Temple's bound with a proved gap for a 13-site piece of the square lattice in the Hubbard model

The sites, with one orbital each, lie on a square grid:

 1   2   3
 4       5   6   7
 8   9  10  11  12
    13

The 15 nearest-neighbour bonds are 1–2–3, 5–6–7, 8–9–10–11–12, 1–4, 3–5, 4–8, 5–10, 6–11, 7–12 and 9–13. The Hamiltonian is H = −t Σ hᵢⱼ + U Σ nᵢ↑nᵢ↓, where hᵢⱼ = Σσ (c†ᵢσ cⱼσ + h.c.) hops along a bond. Here t = 1 and U = 2, so energies are in units of t.

With five electrons and total spin 1/2, this finite lattice model has 13,013 multiplets, with energies E₀ ≤ E₁ ≤ …. We bound E₀ from both sides, using only products of the Hamiltonian with vectors.

Bounds are rounded outwards: lower ones (including Temple's ρ) down, and upper ones (the mean energies) up. Differences and percentages come from the printed numbers.

Temple's inequality says that a state with mean energy m and variance σ² gives E₀ ≥ m − σ²/(ρ − m), provided that m < ρ ≤ E₁. It follows from ⟨(H − E₀)(H − ρ)⟩ ≥ 0. A Ritz value for E₁ is an upper bound, so it can't serve as ρ. But the repulsion is positive, so no level Eⱼ falls as U grows, and at U = 0 all are known. The one-electron levels are ±2.5855, ±1.8892, ±1.6027, ±1.2998, ±0.5331, ±0.4516 and 0. Listing their occupations from the lowest up, the free doublets begin:

level | occupations | energy
E₀ | 221 | −10.5521
E₁ | 212 | −10.2656
E₂ | 2201 | −10.2492
E₃–E₄ | 2111 | −9.9627
E₅ | 2021 | −9.6762

The free E₁ gives ρ = −10.266, but at U = 2 the best trial state has m = −9.851247, which is above it. So start from E₅ ≥ −9.677 and raise U in steps, with the start and the steps planned from the numerical low spectrum up to the final U. Eⱼ ≥ x means that at most j levels lie below x, so finding i of them in a window under x leaves at most j − i below the window, there and at all larger U. Residuals verify each value to 10⁻⁴ (0.1 s in all, without the planning).

U | known | eigenvalues found below that | conclusion
0.55 | E₅ ≥ −9.677 | −9.6901, −9.7245 | E₃ ≥ −9.725
1.25 | E₃ ≥ −9.725 | −9.7335, −9.7650 | E₁ ≥ −9.766

So ρ = −9.766 is valid at U = 2, whereas such a chain from E₃ is estimated to end near −9.99. The trial states are Lanczos vectors grown from the free ground doublet, which has Σ⟨nᵢ↑nᵢ↓⟩ = 0.0361 + 0.0268 + 0.0144 + 0.0335 + 0.0329 + 0.0599 + 0.0191 + 0.0490 + 0.0867 + 0.0425 + 0.0534 + 0.0174 + 0.0066 = 0.4783, and so m ≈ −10.5521 + 2×0.4783. The tridiagonal matrix begins with −9.60, −2.97, −2.37, 1.11, −0.0004 on its diagonal and 1.18, 2.59, 4.48, 5.06 beside it. Lehmann's bound is Temple's for the vector of the same Krylov space that makes it highest. Widths are shares of the 0.256 that m gains in all.

Lanczos steps | m ≥ E₀ | σ² | ρ − m | Temple | width | Lehmann | width
0 | −9.595 | 1.39 | −0.171 | no bound | – | no bound | –
1 | −9.7987 | 0.195 | 0.0327 | −15.8 | 2344% | −15.4 | 2188%
2 | −9.8285 | 0.0910 | 0.0625 | −11.29 | 571% | −10.84 | 395%
3 | −9.840 | 0.0370 | 0.074 | −10.34 | 195% | −10.16 | 125%
4 | −9.8456 | 0.0161 | 0.0796 | −10.05 | 80% | −9.97 | 49%
6 | −9.849 | 0.00362 | 0.083 | −9.893 | 17% | −9.874 | 9.8%
8 | −9.8503 | 0.00135 | 0.0843 | −9.867 | 6.5% | −9.8574 | 2.8%
10 | −9.8507 | 0.000899 | 0.0847 | −9.862 | 4.4% | −9.8539 | 1.3%
12 | −9.851079 | 0.000564 | 0.085079 | −9.8578 | 2.6% | −9.8527 | 0.63%
15 | −9.851224 | 0.000079 | 0.085224 | −9.85216 | 0.37% | −9.85161 | 0.15%
20 | −9.851247 | 0.0000041 | 0.085247 | −9.851296 | 0.019% | −9.851268 | 0.0082%

Taking E₀ ≈ −9.851247, after four steps the upper bound is off by 0.0056 and Temple's by 0.20. The inequality allows the admixed states to sit at ρ, 0.0852 above E₀, while their typical excitation energy σ²/(m − E₀) is 0.0161/0.0056 ≈ 2.9. The numerical E₁ ≈ −9.572 in place of ρ would narrow Temple's last bracket by a factor of 3.28. Temple's last bound is −9.851296, and Lehmann's best gives −9.851268 ≤ E₀ ≤ −9.851247. This doublet is nondegenerate, with the next at least 0.085247 higher.